A spin glass with local fields on the NbO net, repeating every 24 sites

The infinite NbO net consists of the integer points (x, y, z) with one or two odd coordinates, with metric R² = x² + y² + z². Spins σ = ±1 have H = −Σ J σσ′ − Σ η σ, with bonds on the pairs at R² = 1. The couplings have periods (2,2,2), (2,−2,2) and (−2,2,2). A cell's sites are a (1,0,0), b (0,1,0), c (2,−1,1), d (0,0,1), e (1,0,1), f (0,1,1), g (2,1,1), h (−1,2,1), i (1,2,1), j (1,−1,2), k (1,0,2), l (3,0,2), m (−1,1,2), n (0,1,2), o (1,1,2), p (2,1,2), q (1,2,2), r (0,3,2), s (0,0,3), t (2,0,3), u (2,1,3), v (0,2,3), w (1,2,3), x (1,1,4). Two letters name a bond, which may cross into the next cell. Unless listed, J = 1 and η = 0.

Sample 1: J = −1 on bj, dw, gs, hs, it, jk, ko, op; η = −1 on f, m, x; η = 1 on d; η = −2 on i, w; η = 2 on n.
Sample 2: J = −1 on ah, du, it, jr, lm, mn; η = −1 on l; η = −2 on c; η = 2 on a, h, o, t.
Sample 3: J = −1 on bf, bj, gp, il, it, jr, ko, lm, lx, op, qw; η = −1 on m, t; η = 1 on a, g, i, o; η = −2 on n; η = 2 on b, e, w.
Sample 4: J = −1 on bx, hk, il, lx, oq, qw, ru; η = −1 on j, o; η = 1 on f; η = −2 on b, g, l, n.

Bound each sample's ground-state energy per cell, E₀, over all configurations of the infinite lattice.

Per cell, E = −S + 2W, where S is the sum of the strengths |J| and |η|, and W is that sum over the broken (positive) terms. A loop with a negative product of J, or a path [a…b] with a negative product of J and its two end fields, must break one of these terms. If such loops and paths are weighted so that those through each term add to at most its strength, their total weight is at most W. Those tried here repeat no letter, paths have at most 6 terms, and loops must close in the infinite lattice.

Sample 1 has S = 58. Its shortest candidates have 3 terms ([df], [fn], [mn]), and the best weights give W ≥ 2. Breaking mn, f in every cell (a single letter is a field) would pay for these, but gives [dfbx] no break. Allowing up to 4, 5, 6, 8 terms (5, 24, 77, 131 candidates) gives 2, 4, 17/2, 9.
The certificate puts weight 1 on [ilmn], [ncvw], bcsiqj, durxlw, grjkhs, [mpoqw]; 1/2 on [df], [fti], [deax], dekonf, [itfbx], aekonfbx. So E₀ ≥ −58 + 2·9 = −40.
Setting σ = −1 only on i, j, l, o, q, s, w breaks cs, jr, lm, lx, no, vw, f, m, x, so W = 9 and E₀ = −40. The shortest loops and paths proved 22% of W. A ground state can break terms with spare strength only at zero density, and here these are ah, am, ev, gp, gv, ht, pu, tu.

Sample 2 has S = 59. Its shortest candidate has 3 terms ([ah]), and the best weights give W ≥ 1. Breaking ah in every cell would pay for it, but gives [axl] no break. Allowing up to 4, 5, 6, 8 terms (5, 19, 62, 120 candidates) gives 4, 11/2, 87/10, 9.
The certificate puts weight 1 on [ah], [cno], [aevc], [hsit], [liqo], grjqwv, amnfturx, bjkopmlx, bcsgpudf. So E₀ ≥ −59 + 2·9 = −41.
Setting σ = +1 on the whole cell breaks ah, du, it, jr, lm, mn, c, l, so W = 9 and E₀ = −41. The shortest loops and paths proved 11% of W. Strength is spare on de, dw, ek, hk, ht, lw, t.

Sample 3 has S = 62. Its shortest candidates have 3 terms ([am], [no]), and the best weights give W ≥ 2. Breaking am, no in every cell would pay for these, but gives [aht] no break. Allowing up to 4, 5, 6 terms (12, 55, 180 candidates) gives 5, 7, 11.
The certificate puts weight 1 on [bfde], bcsiqj, ekopgv, grjkhs; 1/2 on [no], [amn], [ilm], [oqw], [ahti], [bxlw], [eamn], [eaht], [ncvw], cnoqwv, durxlw, ilmput, [bxrut], [mpudw]. So E₀ ≥ −62 + 2·11 = −40.
Setting σ = −1 only on f, j, l, n, o, q, t breaks cn, df, gp, ht, iq, jk, lw, mn, tu, m, o, so W = 11 and E₀ = −40. The shortest loops and paths proved 18% of W. Strength is spare on ax, fn, ft, g.

Sample 4 has S = 59. Its shortest candidates have 3 terms ([bf], [fn]), and the best weights give W ≥ 1. Breaking f in every cell would pay for these, but gives [jqo] no break. Allowing up to 4, 5, 6 terms (5, 19, 80 candidates) gives 2, 4, 8.
The certificate puts weight 1 on [fn], [bxrg], [jqwl], cnokhs, dekjru, gpoqis, ilmput, [lxamn]. So E₀ ≥ −59 + 2·8 = −43.
Setting σ = +1 only on q, r, x breaks ax, gr, hk, il, iq, jq, jr, f, so W = 8 and E₀ = −43. The shortest loops and paths proved 13% of W. Strength is spare on ae, ah, bc, bf, bj, cv, df, dw, ev, ft, gv, ht, vw, b, g, o.

All this took 2 s.